A two-dimensional donor in a magnetic field, with a flux line: moment bounds

In effective atomic units H = ½(p + A)² − 1/r in the continuum plane, with A_φ = r + 0.25/r and no spin. Enclose E, the lowest level that goes as e^(imφ) with m = −2 and vanishes at the origin.

Bounds are rounded outwards (lower ones down, upper ones up). Gaps and percentages come from the printed numbers.

The radial potential is (49/32)/r² − 1/r − 1.75 + ½r². Without the charge, the lowest radial function is g = r^(7/4) exp(−½r²), at 1. Write E = 1 − b. Then b > 0, and dropping the r² term gives b ≤ 923/324.

The true radial function ψ is positive, so μⱼ = ∫rʲgψ dr are moments of a positive measure. Testing the equation against rʲg gives (b + j)μⱼ₊₁ = μⱼ + ½j(j + 7/2)μⱼ₋₁. From μ₀ = 1,
  μ₁ = 1/b
  μ₂ = (μ₁ + (9/4)μ₀)/(b + 1) = (4 + 9b)/[4b(1 + b)]
  μ₃ = (μ₂ + (11/2)μ₁)/(b + 2) = (26 + 31b)/[4b(1 + b)(2 + b)]
  μ₄ = (μ₃ + (39/4)μ₂)/(b + 3) = (416 + 982b + 351b²)/[16b(1 + b)(2 + b)(3 + b)]
  μ₅ = (μ₄ + 15μ₃)/(b + 4) = (5096 + 8122b + 2211b²)/[16b(1 + b)(2 + b)(3 + b)(4 + b)]
  μ₆ = (μ₅ + (85/4)μ₄)/(b + 5) = (161824 + 401728b + 211654b² + 29835b³)/[64b(1 + b)(2 + b)(3 + b)(4 + b)(5 + b)]

So every Hankel determinant of the moments is positive. Each is cleared of positive factors here, and solved within the interval left so far.
  μ₀μ₂ − μ₁²: −4 + 9b² > 0, so b ≥ 0.66666.
  μ₁μ₃ − μ₂²: 72 + 68b − 110b² − 81b³ > 0, so b ≤ 0.85197.
  3×3, from μ₀ to μ₄: 448 − 416b − 4032b² − 2040b³ + 5352b⁴ + 5314b⁵ + 1215b⁶ > 0, so b ≥ 0.72904.
  3×3, from μ₁ to μ₅: 181376 + 695424b + 732256b² − 506064b³ − 1703640b⁴ − 1370020b⁵ − 452744b⁶ − 53217b⁷ > 0, so b ≤ 0.73917.
  4×4, from μ₀ to μ₆: 78860288 + 477564928b + 780903424b² − 638774272b³ − 3310241280b⁴ − 3123167488b⁵ + 893526848b⁶ + 4044810560b⁷ + 3588681312b⁸ + 1638884496b⁹ + 421328148b¹⁰ + 57706956b¹¹ + 3269565b¹² > 0, so b ≥ 0.73390.

To illustrate, take b a little off the final result. At b = 0.72, μ₁ to μ₄ are 1.38889, 2.11563, 3.58622 and 6.50904, and the matrix from μ₀ has pivots 1.00, 0.187 and −0.22. At b = 0.74, μ₁ to μ₅ are 1.35135, 2.06974, 3.46795, 6.32298 and 12.3085, and the matrix from μ₁ has pivots 1.35, 0.298 and −0.025. So both are excluded.

Exact root isolation continues this, with abs(b) taken at the last upper bound:
last moment | degree in b | b ≥ | b ≤ | gap/abs(b) | seconds
μ₂ | 2 | 0.6 | 2.9 | 3.1 | <0.001
μ₃ | 3 | 0.66 | 0.86 | 0.27 | 0.002
μ₄ | 6 | 0.72 | 0.86 | 0.19 | 0.002
μ₅ | 7 | 0.729 | 0.740 | 0.015 | 0.003
μ₆ | 12 | 0.7339 | 0.7392 | 0.0072 | 0.007
μ₇ | 14 | 0.73390 | 0.73457 | 9.1e-4 | 0.008
μ₈ | 20 | 0.73426 | 0.73457 | 4.2e-4 | 0.01
μ₉ | 22 | 0.734264 | 0.734310 | 6.3e-5 | 0.02
μ₁₀ | 30 | 0.734290 | 0.734310 | 2.7e-5 | 0.04
μ₁₁ | 33 | 0.7342903 | 0.7342936 | 4.5e-6 | 0.04
μ₁₂ | 42 | 0.7342922 | 0.7342936 | 1.9e-6 | 0.1
μ₁₃ | 45 | 0.73429225 | 0.73429249 | 3.3e-7 | 0.1
So 0.26570751 ≤ E ≤ 0.26570775. First-order theory gives b ≈ Γ(9/4)/Γ(11/4) ≈ 0.7044, which understates the binding by 4.1%.